The best order of 6 unequal screened charges in a quartic well

6 classical particles move on the x axis: 4 of kind A (charge q = 1, trap energy 0.25x⁴), 1 of kind B (charge q = 2, trap energy 0.5x⁴) and 1 of kind C (charge q = 4, trap energy x⁴). A pair at distance r adds qq′ exp(−r)/r. Find the order in the ground state, and enclose its energy E₀.

Bounds, including the cost of other orders, are rounded outwards (lower ones down, upper ones up), and the closest rival's energy down and its slack up. Percentages come from the printed bounds.

In a fixed order each pair energy is convex in x′ − x, so it lies above its tangent at trial positions, a constant force qq′ e⁻ʳ(1 + r)/r². The particles then decouple. With G the net force on one from the others, minimizing qx⁴/4 − Gx gives E ≥ E_trial − Σ [qx⁴/4 − Gx + ¾(G⁴/q)^(1/3)] for that whole order. Take ABAACA at −1.709, −1.07, −0.456, 0.044, 0.868, 1.701. For each later particle, a row gives the distance, the pair energy and the force on that particle.
A₁ | 0.639, 1.652, 4.2373 | 1.253, 0.228, 0.4099 | 1.753, 0.0988, 0.1552 | 2.577, 0.118, 0.1637 | 3.41, 0.0097, 0.0125
B₂ | 0.614, 1.7628, 4.6338 | 1.114, 0.5893, 1.1183 | 1.938, 0.5944, 0.9011 | 2.771, 0.0452, 0.0615
A₃ | 0.5, 1.2131, 3.6392 | 1.324, 0.8038, 1.411 | 2.157, 0.0536, 0.0785
A₄ | 0.824, 2.1295, 4.7138 | 1.657, 0.1151, 0.1846
C₅ | 0.833, 2.0876, 4.5937
particle | G | qx³ | slack
A₁ | −4.9786 | −4.9914 | 9.4×10⁻⁶
B₂ | −2.4774 | −2.4501 | 5.4×10⁻⁵
A₃ | −0.085 | −0.0948 | 7.9×10⁻⁵
A₄ | 0.0143 | 0.0001 | 0.0020
C₅ | 2.5959 | 2.6159 | 2.2×10⁻⁵
A₆ | 4.9308 | 4.9217 | 4.8×10⁻⁶
The rows' pair energies sum to 2.1065 + 2.9917 + 2.0705 + 2.2446 + 2.0876, and the trap adds 5.4594. The minimum for ABAACA is therefore in [16.9581, 16.9603].

trial for ABAACA | lower | upper | gap/E₀
equal spacing 0.7 from −1.85, matched to the equilibrium | 8.7 | 17.9 | 54%
equilibrium rounded to 0.1 | 15.5 | 17.1 | 9.4%
equilibrium rounded to 0.01 | 16.910 | 16.961 | 0.30%
equilibrium rounded to 0.001 | 16.9581 | 16.9603 | 0.013%

The closest rival, AABACA, taken at −1.725, −1.227, −0.619, 0.025, 0.862, 1.698, has the unbalanced forces −0.007, −0.004, 0.007, 0.01, −0.005, −0.003, so it can't go below its energy less its slack, 17.0024 − 0.0014 = 17.001. Certifying all 15 orders (up to reflection) at their equilibria, in interval arithmetic, took 0.02 s.
rank | order | spacings | E, at least
1 | ABAACA | 0.64, 0.61, 0.50, 0.82, 0.83 | 16.96024
2 | AABACA | 0.50, 0.61, 0.64, 0.84, 0.84 | 17.0024
3 | ACAAAB | 0.83, 0.81, 0.49, 0.48, 0.61 | 17.146
4 | AAABCA | 0.49, 0.47, 0.62, 1.00, 0.84 | 17.146
5 | AACABA | 0.50, 0.80, 0.84, 0.64, 0.64 | 17.158
6 | ABAAAC | 0.63, 0.60, 0.48, 0.48, 0.79 | 17.201
7 | AABAAC | 0.49, 0.60, 0.61, 0.49, 0.80 | 17.216
8 | AABCAA | 0.50, 0.62, 1.01, 0.80, 0.51 | 17.272
9 | AAABAC | 0.49, 0.46, 0.60, 0.63, 0.81 | 17.292
10 | AACAAB | 0.50, 0.79, 0.83, 0.49, 0.62 | 17.319
11 | AAACBA | 0.50, 0.48, 0.82, 0.99, 0.65 | 17.355
12 | AAAABC | 0.48, 0.46, 0.47, 0.62, 0.97 | 17.390
13 | AAAACB | 0.49, 0.47, 0.49, 0.82, 0.97 | 17.400
14 | BAAAAC | 0.59, 0.46, 0.47, 0.48, 0.79 | 17.408
15 | AAACAB | 0.49, 0.48, 0.81, 0.82, 0.63 | 17.450
The first equilibrium's energy is at most 16.96025. So 16.96024 ≤ E₀ ≤ 16.96025, and the ground state is ABAACA. Any inequivalent order costs at least 0.042 more, about 0.25% of E₀.